Ground-space overlaps and the gap of a qutrit chain with a matrix-product ground state

On an infinite chain with the states |0⟩, |1⟩, |2⟩, Ω has amplitudes ⋯A(s₁)A(s₂)⋯, where
A(0) = [[1,1], [1,−1]]
A(1) = [[1,−2], [−1,1]]
A(2) = [[1,1], [1,3]]
In H = Σhᵢ, each h projects 2 adjacent sites on the kernel of their density matrix in Ω. Bound the bulk gap Δ.

All bounds are rounded outwards (lower ones down, upper ones up). Percentages come from the printed bounds.

The entries of A(s₁)A(s₂) give the 2-site states that occur in Ω:
(1,1): 2|00⟩ + 2|02⟩ − |10⟩ + 3|11⟩ − |12⟩ + 2|20⟩ + 2|22⟩
(1,2): −|01⟩ + 4|02⟩ + 3|10⟩ − 4|11⟩ − 5|12⟩ − |21⟩ + 4|22⟩
(2,1): 2|01⟩ − 2|11⟩ + 4|20⟩ − 2|21⟩ + 4|22⟩
(2,2): 2|00⟩ − 3|01⟩ − 2|02⟩ − 2|10⟩ + 3|11⟩ + 2|12⟩ − 2|20⟩ + |21⟩ + 10|22⟩
They span 4 of 9 dimensions. Products of length 2 span all 2×2 matrices and 3 sites have exactly 4 zero-energy states. So on any longer stretch those differ only by their end indices, and Ω is the infinite chain's only one.

Lower bounds. Let εₘ be the least nonzero level of m consecutive terms with open ends. Terms more than 1 apart commute, so their products are ≥ 0, and ‖h‖ ≤ 1. Squaring the block and adding its translates, as Knabe did, then gives Δ ≥ (mεₘ − 1)/(m − 1), which no length below makes positive. A semidefinite program also finds a γ for which H² − γH splits into positive m-term pieces and positive distant products, so Δ ≥ γ.
m | largest matrix | εₘ ≥ | unknowns in the program | γ | seconds
2 | 27 | 0.1268 | 15 | fails (≈ −0.10) | 0.02
3 | 81 | 0.0876 | 276 | 0.0622 | 0.1
4 | 243 | 0.0718 | 3003 | 0.0674 | 9
5 | 729 | 0.0663 | – | not run | 0.4

The transfer map E(X) = ΣA(s)XA(s)ᵀ is [[3,0,0,6], [1,3,4,0], [1,4,3,0], [3,1,1,11]] on X₁₁,X₁₂,X₂₁,X₂₂. From (x + 1)(x − 13)(x² − 8x + 9) = 0 its top eigenvalue is λ = 13, with left eigenvector L = [[2,1], [1,6]] and right R = [[6,1], [1,10]]. The next in modulus is 6.65, so the correlation length is 1.49.

Inner products of n-site ground states are entries of Eⁿ:
E²: [[27,6,6,84], [10,25,24,6], [10,24,25,6], [44,18,18,139]]
E³: [[345,126,126,1086], [97,177,178,126], [97,178,177,126], [585,265,265,1793]]
E⁴: [[4545,1968,1968,14016], [1024,1369,1368,1968], [1024,1368,1369,1968], [7664,3648,3648,23233]]
They fix δ = ‖G_XY G_YZ − G_XYZ‖, where G projects on the zero-energy states of adjacent stretches X, Y, Z. Following Fannes, Nachtergaele and Werner, cover the chain by blocks XY of m terms, s = |X| = |Z| sites apart. Each is at least εₘ(1 − G), and those projectors add up to an operator with gap at least 1 − 2δ. Averaging over the s placements gives Δ ≥ (s/m)εₘ(1 − 2δ):
2+1+2 sites: δ ≤ 0.88, no bound
2+2+2 sites: δ ≤ 0.398, Δ ≥ (2/3)·0.0876·0.204 ≥ 0.0119
3+2+3 sites: δ ≤ 0.399, Δ ≥ (3/4)·0.0718·0.202 ≥ 0.0108
3+3+3 sites: δ ≤ 0.21, Δ ≥ (3/5)·0.0663·0.58 ≥ 0.0230
Nachtergaele's martingale method instead sorts an excitation by the leftmost site Z at which it leaves the ground space. If YZ has n sites and m terms, X is infinite and δ√n < 1, then Δ ≥ εₘ(1 − δ√n)²/m:
∞+2+1 sites: δ ≤ 0.338, δ√3 ≤ 0.586, Δ ≥ 0.1268·0.414²/2 ≥ 0.0108
∞+3+1 sites: δ ≤ 0.172, δ√4 ≤ 0.344, Δ ≥ 0.0876·0.656²/3 ≥ 0.0125
∞+4+1 sites: δ ≤ 0.0896, δ√5 ≤ 0.201, Δ ≥ 0.0718·0.799²/4 ≥ 0.0114
∞+5+1 sites: δ ≤ 0.0464, δ√6 ≤ 0.114, Δ ≥ 0.0663·0.886²/5 ≥ 0.0104

One site has density matrix [[112,−87,−60], [−87,122,53], [−60,53,728]]/962. A single mode Σₓe^(ikx)(Oₓ − ⟨O⟩)Ω is orthogonal to Ω, so Δ is at most its energy f/S, where f and S are the Fourier sums over all x of ⟨O₀†HOₓ⟩ and of the connected Cₓ = ⟨O₀†Oₓ⟩. Cₓ and S come from unrounded values:
O | ⟨O⟩ | C₀, C₁, C₂ | f | k | S | Δ ≤
|0⟩⟨0| | 56/481 | 0.103, 0.0101, 0.00281 | 0.1426 − 0.005446 cos k | 0 | 0.1335 | 1.03
|0⟩⟨1| | −87/962 | 0.119, 0.00821, 0.00612 | 0.193 + 0.000598 cos k | 0 | 0.159 | 1.22
|0⟩⟨2| | −30/481 | 0.753, 0.0147, 0.0259 | 0.711 − 0.110 cos k | 0 | 0.875 | 0.687
|1⟩⟨0| | −87/962 | 0.108, 0.00821, 0.00612 | 0.1133 − 0.02062 cos k | 0 | 0.1489 | 0.623
|1⟩⟨1| | 61/481 | 0.111, 0.0410, 0.0163 | 0.0777 − 0.00130 cos k | 0 | 0.257 | 0.298
|1⟩⟨2| | 53/962 | 0.754, 0.00888, 0.0206 | 1.02 − 0.0129 cos k | 0 | 0.848 | 1.19
|2⟩⟨0| | −30/481 | 0.113, 0.0147, 0.0259 | 0.06212 + 0.002314 cos k | 0 | 0.2344 | 0.275
|2⟩⟨1| | 53/962 | 0.124, 0.00888, 0.0206 | 0.0818 − 0.000629 cos k | 0 | 0.218 | 0.373
|2⟩⟨2| | 28/37 | 252/1369, 0.101, 0.0352 | 0.0870 + 0.0517 cos k | 0 | 0.522 | 0.266
Optimizing a plane wave of one tensor that replaces the A's on 1, 2, 3, 4, 5 sites (8, 24, 72, 216, 648 parameters, 2 s) gives Δ ≤ 0.0716, 0.0709, 0.0706, 0.0705, 0.0705 at k = 0.

So 0.0674 ≤ Δ ≤ 0.0705, a width of 4.4% of the upper bound. Overlapping blocks reach 33% of the upper bound, and the martingale method 18%.